Delsarte–Yudin and Cohn–Woo three-point bounds for 13 particles on the sphere S² with the Riesz repulsion 1/r⁵

N = 13 classical particles lie on the unit sphere in ℝ³, and r is the chord between two. The energy E sums 1/r⁵ over all 78 pairs, and E₀ is its minimum.

Bounds are rounded outwards (lower ones down, upper ones up). The percentages that pairs and triples leave or close come from the printed bounds, and shares of the slack are rounded so that they add up.

With t = x·y = 1 − r²/2, a pair has f(t) = 1/(2 − 2t)^(5/2). The zonal polynomials of S² are P₁ = t, P₂ = (3t² − 1)/2, P₃ = (5t³ − 3t)/2, P₄ = (35t⁴ − 30t² + 3)/8, P₅ = (63t⁵ − 70t³ + 15t)/8, P₆ = (231t⁶ − 315t⁴ + 105t² − 5)/16, … By the addition theorem, each structure factor S_k = 1 + (2/13) Σ_pairs P_k(t) is a sum of squares. For h = Σ c_k P_k,
E = 84.5 c₀ − 6.5 h(1) + Σ_pairs (f − h) + 6.5 Σ_(k≥1) c_k S_k,
so E₀ ≥ 84.5 c₀ − 6.5 h(1) if h ≤ f and c₁, c₂, … ≥ 0.

Where should h touch f? The uniform moments are ⟨t^j⟩ = 0, 1/3, 0, 1/5, 0, 1/7, … If S₁ to S_m vanished, a particle's 12 partners would have Σ t^j = 13⟨t^j⟩ − 1 = −1, 10/3, −1, 8/5, −1, 6/7, … up to j = m. Rule m, the Gauss or Radau quadrature for these sums, puts w partners at each root t of a polynomial. As f's derivatives are nonnegative, its Hermite interpolant there is an h ≤ f. Each has c_k ≥ 0, and proves E₀ ≥ 6.5 Σ w f. The last column is the rule's own 1 + Σ w P_(m+1)(t), which no real configuration can make negative. All entries are calculated from the unrounded t and w.
m | polynomial | t (w) | f(t) | lower bound | S_(m+1)
1 | 12t + 1 | −1/12 (12) | 0.1447 | 11.2 | −4.9
2 | (t + 1)(33t − 7) | −1 (2.93), 7/33 (9.08) | 0.03125, 0.3208 | 19.5 | −4.6
3 | 27t² + 6t − 7 | −0.632 (5.68), 0.410 (6.32) | 0.05193, 0.6613 | 29.08 | −2.2
4 | (t + 1)(35t² − 2t − 7) | −1 (1.16), −0.420 (5.59), 0.477 (5.25) | 0.03125, 0.07363, 0.8924 | 33.36 | −0.78
5 | 20t³ + 15t² − 6t − 3 | −0.898 (1.91), −0.341 (5.08), 0.489 (5.01) | 0.03562, 0.08484, 0.9488 | 34.13 | 3.2
At m = 6, the rule has a root outside (−1, 1). Rule 5 has S₇ = 3.5, S₈ = −1.7, S₉ = 0.55, S₁₀ = 0.83, S₁₁ = 0.74. Imposing S_k ≥ 0 up to k = 20 gives 34.32.

For an explicit h of degree 5, round the nodes to −0.9, −0.9, −0.3, −0.3, 0.5, 0.5 (doubled where h is tangent). Calculated unrounded and shown to 4 decimals, f's divided differences are
order 0: 0.0355, 0.0355, 0.0917, 0.0917, 1, 1
order 1: 0.0467, 0.0937, 0.1764, 1.1353, 5
order 2: 0.0782, 0.1379, 1.1986, 4.8308
order 3: 0.0994, 0.7577, 4.5403
order 4: 0.4702, 2.7019
order 5: 1.5941
h = 0.0355 + 0.0467(t + 0.9) + 0.0782(t + 0.9)² + 0.0994(t + 0.9)²(t + 0.3) + 0.4702(t + 0.9)²(t + 0.3)² + 1.5941(t + 0.9)²(t + 0.3)²(t − 0.5)
= 0.1413 + 0.2262t + 0.6728t² + 2.4712t³ + 3.4989t⁴ + 1.5941t⁵
= 1.0653 + 2.3921 P₁ + 2.4479 P₂ + 1.697 P₃ + 0.7997 P₄ + 0.2024 P₅.
Here f − h = (t + 0.9)²(t + 0.3)²(t − 0.5)² f⁽⁶⁾(ξ)/720 ≥ 0, h(1) = 8.604 and E₀ ≥ 34.0.

Could real particles follow rule 5? Call its shells A, B, C. The polynomials ℓ_a = Σ ℓ_ak P_k that are 1 on shell a and 0 on the others are 0.2153 − 0.1917 P₁ + 0.863 P₂, 0.2295 − 0.8837 P₁ − 1.4415 P₂, 0.5552 + 1.0754 P₁ + 0.5784 P₂. Sums of their products would be uniform averages, so a pair in shell c, at t, would carry 13 Σ ℓ_ak ℓ_bk P_k(t)/n_k − ℓ_a(1)δ_bc − ℓ_b(1)δ_ac triangles with the other sides a and b, where n_k = 1, 3, 5 counts harmonics. The table uses the unrounded t and ℓ, and takes each triangle on one of its sides.
ab on c | Gram determinant | count
AA on A | −2.868 | 0.061
AB on A | −1.28 | −0.217
AC on A | −0.063 | 1.068
BB on A | −0.249 | 1.48
BC on A | 0.138 | 3.816
CC on A | −0.716 | 0.124
BB on B | 0.571 | 1.964
BC on B | 0.642 | 1.558
CC on B | 0.241 | 2.014
CC on C | 0.516 | 1.919
The count is negative for AB on A. The count is positive, although a negative determinant forbids the triangle, for AA on A, AC on A, BB on A and CC on A.

For three distinct particles x, y, z let u = x·y, v = x·z, p = y·z − uv and q = (1 − u²)(1 − v²). The zonal polynomials of the azimuths about x become Q₀ = 1, Q₁ = p, Q₂ = 2p² − q, Q₃ = 4p³ − 3pq, Q₄ = 8p⁴ − 8p²q + q², Q₅ = 16p⁵ − 20p³q + 5pq², … Averaged over triples, M_k[i, j] = 11⟨u^i v^j Q_k⟩ + ⟨u^(i+j) (1 − u²)^k⟩ is positive semidefinite, by the same addition theorem, and the Gram determinant requires q ≥ p². A semidefinite program adds this up to total degree D, and interval arithmetic verifies its bound.
D | moments | nearest shells t (w) with w > 0.06, uncertified | lower bound | seconds
10 | 66 | …, −0.91 (0.9), −0.49 (3.6), −0.17 (2.1), 0.45 (2), 0.52 (2.9) | 34.63 | 0.4
12 | 101 | …, −0.52 (2.6), −0.26 (2.8), 0.11 (0.3), 0.44 (2.8), 0.55 (2.1) | 35.104 | 0.9
14 | 146 | …, −0.43 (2.9), −0.19 (1.7), 0.32 (1), 0.5 (3.3), 0.57 (0.9) | 35.269 | 3.1
16 | 203 | …, −0.49 (2.7), −0.26 (2.3), 0.07 (0.4), 0.39 (1.7), 0.53 (3.2) | 35.418 | 32

The best of 1000 numerical descents has, numerically, the point group C2v, 6 kinds of site (4 + 2 + 2 + 2 + 2 + 1) and the Delaunay coordinations 4 (×1), 5 (×10), 6 (×2), with t from −0.998 to 0.605. Its verified energy gives 35.418 ≤ E₀ ≤ 35.935. Pairs alone leave 4.5% of the upper bound. Triples close 19.2% of that at D = 10, 48.5% at D = 12, 58.8% at D = 14 and 68.0% at D = 16, leaving 1.4%.

At D = 12 the gain over pairs (uncertified) falls to 2% without M₁, 51% without M₂, 48% without M₃ and 64% without M₄. It stays above 95% without any one of q ≥ p², M₀ and M₅. These tests don't cover the other constraints. At D = 16, S₁ to S₉ are 0.0013, 0.0032, 0.0023, 0.014, 0.16, 3.5, 1.6, 0.31, 0.11 in the relaxed optimum and 0.00090, 0.0021, 0.017, 0.0058, 0.27, 3.3, 1.7, 0.37, 0.053 in the trial. On the trial, the certificate's slack comes from penalized triangles (39%), M₄ (21%), M₀ (10%), M₂ (8%), M₁ (8%), M₃ (6%) and smaller terms (8%). No pair's slack can exceed the gap, so interval bounds on it show that a ground state has every r ≥ 0.62.